Overlapping pair projectors on a graph of six sites and eight bonds

Each site has d states, and Pᵢⱼ projects two sites on the pair state (i,j) = Σₖ|kk⟩/√d. Enclose the lowest eigenvalue E₀ of
  (a) H = −4P₁₂ − 3P₂₃ − 4P₂₄ − P₂₅ − P₂₆ − P₄₅ − P₄₆ − 4P₅₆, with d = 3
  (b) H = −3P₁₂ − 3P₂₃ − P₂₄ − P₂₅ − P₂₆ − 3P₄₅ − 3P₄₆ − 3P₅₆, with d = 3
  (c) H = −4P₁₂ − 4P₂₃ − 4P₂₄ − 4P₂₅ − 4P₂₆ − P₄₅ − P₄₆ − P₅₆, with d = 3

Bounds, including intermediate ones, are rounded outwards (lower ones down, upper ones up). Percentages come from the rounded numbers as printed.

(a) Giving each term its own lowest eigenvalue, E₀ ≥ −19. Two projectors that share a site obey PP′P = P/d², so their ranges overlap by 1/d. Divide each bond's coupling into weights w for its two ends. Around one site, Σ wP is then at most the top eigenvalue of the Gram matrix with diagonal w and other entries √(ww′)/d. That matrix is diagonal plus rank one, so a number λ, no less than any w, is at least that eigenvalue if Σ w/(dλ − (d − 1)w) ≤ 1. Split −H into the left sides of
  4P₁₂ + 3P₂₃ + 4P₂₄ + (1/2)P₂₅ + (1/2)P₂₆ ≤ 6.39, as 4/11.17 + 3/13.17 + 4/11.17 + 0.5/18.17 + 0.5/18.17 ≤ 0.9991
  (1/2)P₂₅ + P₄₅ + 2P₅₆ ≤ 2.28, as 0.5/5.84 + 1/4.84 + 2/2.84 ≤ 0.9965
  (1/2)P₂₆ + P₄₆ + 2P₅₆ ≤ 2.28, as 0.5/5.84 + 1/4.84 + 2/2.84 ≤ 0.9965
So E₀ ≥ −10.95.

For an upper bound, take 2a + 2b + c with a = (1,2)(3,4)(5,6), b = (1,3)(2,4)(5,6), c = (1,4)(2,3)(5,6). Two such products, drawn together, form loops, and overlap by d^(loops − pairs). Pᵢⱼ multiplies that by 1 if i and j are an odd number of steps apart on a loop, by 1/d if an even number, and by 1/d² if on different loops. So
  ⟨a|H|a⟩ = −(8 + 11/9) = −83/9
  ⟨a|b⟩ = 1/3, ⟨a|H|b⟩ = −(1/3)(12 + 3/3 + 4/9) = −121/27
  ⟨a|c⟩ = 1/3, ⟨a|H|c⟩ = −(1/3)(11 + 4/3 + 4/9) = −115/27
  ⟨b|H|b⟩ = −(8 + 11/9) = −83/9
  ⟨b|c⟩ = 1/3, ⟨b|H|c⟩ = −(1/3)(11 + 4/3 + 4/9) = −115/27
  ⟨c|H|c⟩ = −(7 + 12/9) = −25/3
and ⟨H⟩ = [4·(−83/9) + 8·(−121/27) + 4·(−115/27) + 4·(−83/9) + 4·(−115/27) − 25/3]/[4 + 8·(1/3) + 4·(1/3) + 4 + 4·(1/3) + 1] = −4105/387 ≤ −10.6072.

Hence −10.95 ≤ E₀ ≤ −10.6072, a gap of 4.0% of the trial energy's depth below the spectrum's mean (at −19/9). Numerically (uncertified) E₀ ≈ −10.7788, so the upper bound has 50% of the slack.

(b) Term by term, E₀ ≥ −18. Split −H into the left sides of
  3P₁₂ + 3P₂₃ + (1/2)P₂₄ + (1/2)P₂₅ + (1/2)P₂₆ ≤ 4.29, as 3/6.87 + 3/6.87 + 0.5/11.87 + 0.5/11.87 + 0.5/11.87 ≤ 0.9998
  (1/2)P₂₄ + (3/2)P₄₅ + (3/2)P₄₆ ≤ 2.11, as 0.5/5.33 + 1.5/3.33 + 1.5/3.33 ≤ 0.9948
  (1/2)P₂₅ + (3/2)P₄₅ + (3/2)P₅₆ ≤ 2.11, as 0.5/5.33 + 1.5/3.33 + 1.5/3.33 ≤ 0.9948
  (1/2)P₂₆ + (3/2)P₄₆ + (3/2)P₅₆ ≤ 2.11, as 0.5/5.33 + 1.5/3.33 + 1.5/3.33 ≤ 0.9948
So E₀ ≥ −10.62.

For an upper bound, take a + b + c with a = (1,2)(3,4)(5,6), b = (1,2)(3,5)(4,6), c = (1,2)(3,6)(4,5). So
  ⟨a|H|a⟩ = −(6 + 12/9) = −22/3
  ⟨a|b⟩ = 1/3, ⟨a|H|b⟩ = −(1/3)(9 + 3/3 + 6/9) = −32/9
  ⟨a|c⟩ = 1/3, ⟨a|H|c⟩ = −(1/3)(9 + 3/3 + 6/9) = −32/9
  ⟨b|H|b⟩ = −(6 + 12/9) = −22/3
  ⟨b|c⟩ = 1/3, ⟨b|H|c⟩ = −(1/3)(9 + 3/3 + 6/9) = −32/9
  ⟨c|H|c⟩ = −(6 + 12/9) = −22/3
and ⟨H⟩ = [−22/3 + 2·(−32/9) + 2·(−32/9) − 22/3 + 2·(−32/9) − 22/3]/[1 + 2·(1/3) + 2·(1/3) + 1 + 2·(1/3) + 1] = −26/3 ≤ −8.6666.

Hence −10.62 ≤ E₀ ≤ −8.6666, a gap of 29% of the trial energy's depth below the spectrum's mean (at −2). Numerically E₀ ≈ −9.6181, so the lower bound has 51% of the slack.

(c) Term by term, E₀ ≥ −23. Split −H into the left sides of
  4P₁₂ + 4P₂₃ + (7/2)P₂₄ + (7/2)P₂₅ + (7/2)P₂₆ ≤ 8.65, as 4/17.95 + 4/17.95 + 3.5/18.95 + 3.5/18.95 + 3.5/18.95 ≤ 0.9998
  (1/2)P₂₄ + (1/2)P₄₅ + (1/2)P₄₆ ≤ 5/6, as 0.5/1.5 + 0.5/1.5 + 0.5/1.5 = 1
  (1/2)P₂₅ + (1/2)P₄₅ + (1/2)P₅₆ ≤ 5/6, as 0.5/1.5 + 0.5/1.5 + 0.5/1.5 = 1
  (1/2)P₂₆ + (1/2)P₄₆ + (1/2)P₅₆ ≤ 5/6, as 0.5/1.5 + 0.5/1.5 + 0.5/1.5 = 1
So E₀ ≥ −11.15.

For an upper bound, take a + b + c with a = (1,2)(3,4)(5,6), b = (1,3)(2,4)(5,6), c = (1,3)(2,5)(4,6). So
  ⟨a|H|a⟩ = −(5 + 18/9) = −7
  ⟨a|b⟩ = 1/3, ⟨a|H|b⟩ = −(1/3)(9 + 4/3 + 10/9) = −103/27
  ⟨a|c⟩ = 1/9, ⟨a|H|c⟩ = −(1/9)(14 + 9/3) = −17/9
  ⟨b|H|b⟩ = −(5 + 18/9) = −7
  ⟨b|c⟩ = 1/3, ⟨b|H|c⟩ = −(1/3)(10 + 5/3 + 8/9) = −113/27
  ⟨c|H|c⟩ = −(5 + 18/9) = −7
and ⟨H⟩ = [−7 + 2·(−103/27) + 2·(−17/9) − 7 + 2·(−113/27) − 7]/[1 + 2·(1/3) + 2·(1/9) + 1 + 2·(1/3) + 1] = −367/41 ≤ −8.9512.

Hence −11.15 ≤ E₀ ≤ −8.9512, a gap of 34% of the trial energy's depth below the spectrum's mean (at −23/9). Numerically E₀ ≈ −10.8109, so the upper bound has 85% of the slack.